How much charge puts FeH²⁶⁺'s 1sσ level at −312.5?

An electron in ℝ³ has H = −½Δ − λ(26/r_A + 1/r_B) in atomic units, with A and B fixed 0.12 apart. 1sσ is the lowest level with axial angular momentum 0. We enclose the coupling λ at which its energy is −312.5.

Bounds are rounded outwards (lower ones down, upper ones up), and the denominator ⟨P·WP⟩ is rounded down. Gaps come from the printed bounds.

Put ξ = (r_A+r_B)/0.12, η = (r_B−r_A)/0.12 and ψ = e^(−1.5ξ)P(ξ,η). Times 2r_Ar_B, the equation becomes LP = λWP, with W = 3.24ξ + 3η ≥ 0.24 and
LP = −(ξ²−1)(P_ξξ − 3P_ξ) − 2ξ(P_ξ − 1.5P) − (1−η²)(P_ηη − 2.25P) + 2ηP_η.
L is symmetric for the weight e^(−3ξ), under which ξ and η are independent, with ⟨ξ⟩ = 4/3, ⟨ξ²⟩ = 17/9, ⟨η²⟩ = 1/3, ⟨η⁴⟩ = 1/5, ⟨η⁶⟩ = 1/7, ⟨η⁸⟩ = 1/9, ⟨η¹⁰⟩ = 1/11 and ⟨η¹²⟩ = 1/13.

λ is the lowest eigenvalue of this problem, and Temple's bound needs a floor ρ under the second. The values of 1/λ are the eigenvalues of the attraction relative to −½Δ + 312.5. For one charge Z they are (1/25)Z times 1 (once), 1/2, 1/3, …, from hydrogen's levels at m = 0. By Weyl's inequality, the sum's second is at most A's second plus B's first. So 1/λ₂ ≤ (26/25)(1/2) + (1/25)(1), and ρ = 25/14 will do. Adding the two top ones already gives λ ≥ 25/27.

L acts as
L(1) = 2.25 + 3ξ − 2.25η²,
L(η) = 4.25η + 3ξη − 2.25η³,
L(η²) = −2 + 8.25η² + 3ξη² − 2.25η⁴,
L(η³) = −6η + 14.25η³ + 3ξη³ − 2.25η⁵,
L(η⁴) = −12η² + 22.25η⁴ + 3ξη⁴ − 2.25η⁶,
so P = 11 + 16η + 12η² + 6η³ + 2η⁴ has LP = 0.75 + 33ξ + 32η + 48ξη + 50.25η² + 36ξη² + 49.5η³ + 18ξη³ + 17.5η⁴ + 6ξη⁴ − 13.5η⁵ − 4.5η⁶ and WP = 35.64ξ + 33η + 51.84ξη + 48η² + 38.88ξη² + 36η³ + 19.44ξη³ + 18η⁴ + 6.48ξη⁴ + 6η⁵.
Then ⟨P·LP⟩/⟨P·WP⟩ ≈ 2290.406/2412.342, the mean, is between 0.94945 and 0.94946, so λ ≤ 0.94946. The residual f = LP − 0.95WP is
0.75 − 0.858ξ + 0.65η − 1.248ξη + 4.65η² − 0.936ξη² + 15.3η³ − 0.468ξη³ + 0.4η⁴ − 0.156ξη⁴ − 19.2η⁵ − 4.5η⁶.
Averaged over η, f² is about 5.725 − 6.004ξ + 2.329ξ², and its exact coefficients give ⟨f²⟩ ≤ 2.12. The variance is at most ⟨f²/W⟩/⟨P·WP⟩, and W ≥ 0.24 puts that under 2.12/(0.24×2412.342) ≤ 0.00367. Temple's bound, mean − variance/(ρ − mean), is λ ≥ 0.94945 − 0.00367/(25/14 − 0.94946) ≥ 0.9450.

Goerisch's device recovers what W ≥ 0.24 wastes: for any polynomial w, ⟨f²/W⟩ ≤ 2⟨fw⟩ − ⟨Ww²⟩ + ⟨(f−Ww)²⟩/0.24. From 8.84 at w = 0, the best w of degrees (0,1) in ξ and η gives 8.65 (λ ≥ 0.94516), (1,2) gives 7.36 (λ ≥ 0.94580), (1,4) gives 2.53 (λ ≥ 0.94819), (2,6) gives 0.922 (λ ≥ 0.94899) and (4,8) gives 0.817 (λ ≥ 0.94904).

At w = 0, dropping any term but the 11 from 11 + 16η + 12η² + 6η³ + 2η⁴ leaves only λ ≤ 1.15 without 16η, only λ ≤ 1.01 without 12η², [0.472, 0.961] without 6η³ and [0.901, 0.951] without 2η⁴.

Lehmann's method maximizes Temple's bound over all P of given degrees in ξ and η, still with ρ = 25/14. The small w has the same degrees as P, and the large w, which the gap refers to, one more in ξ and two more in η. Each row raises whichever degree turns out to help more.
degrees | λ ≥ (small w) | λ ≥ (large w) | λ ≤ | gap/λ | time
(0,0) | none | 0.162 | 1.274 | 117% | 2 ms
(0,1) | 0.301 | 0.902 | 1.002 | 11% | 3 ms
(0,2) | 0.885 | 0.941 | 0.955 | 1.5% | 4 ms
(0,3) | 0.9413 | 0.9481 | 0.9497 | 0.17% | 6 ms
(0,4) | 0.94841 | 0.94926 | 0.94941 | 0.016% | 8 ms
(0,5) | 0.948895 | 0.949345 | 0.949395 | 0.0053% | 10 ms
(1,5) | 0.9493467 | 0.9493755 | 0.9493820 | 0.00068% | 30 ms
(2,5) | 0.9493709 | 0.9493784 | 0.9493816 | 0.00034% | 80 ms
(2,6) | 0.94937880 | 0.94938096 | 0.94938141 | 4.7×10⁻⁵% | 0.1 s

By scaling, charges 26 and 1 at the distance 0.12λ have the energy (−312.5)/λ². By the virial theorem, distance times energy falls as they part, so FeH²⁶⁺ at 0.12 has 1sσ below (−312.5)/0.949382 ≤ −329.1.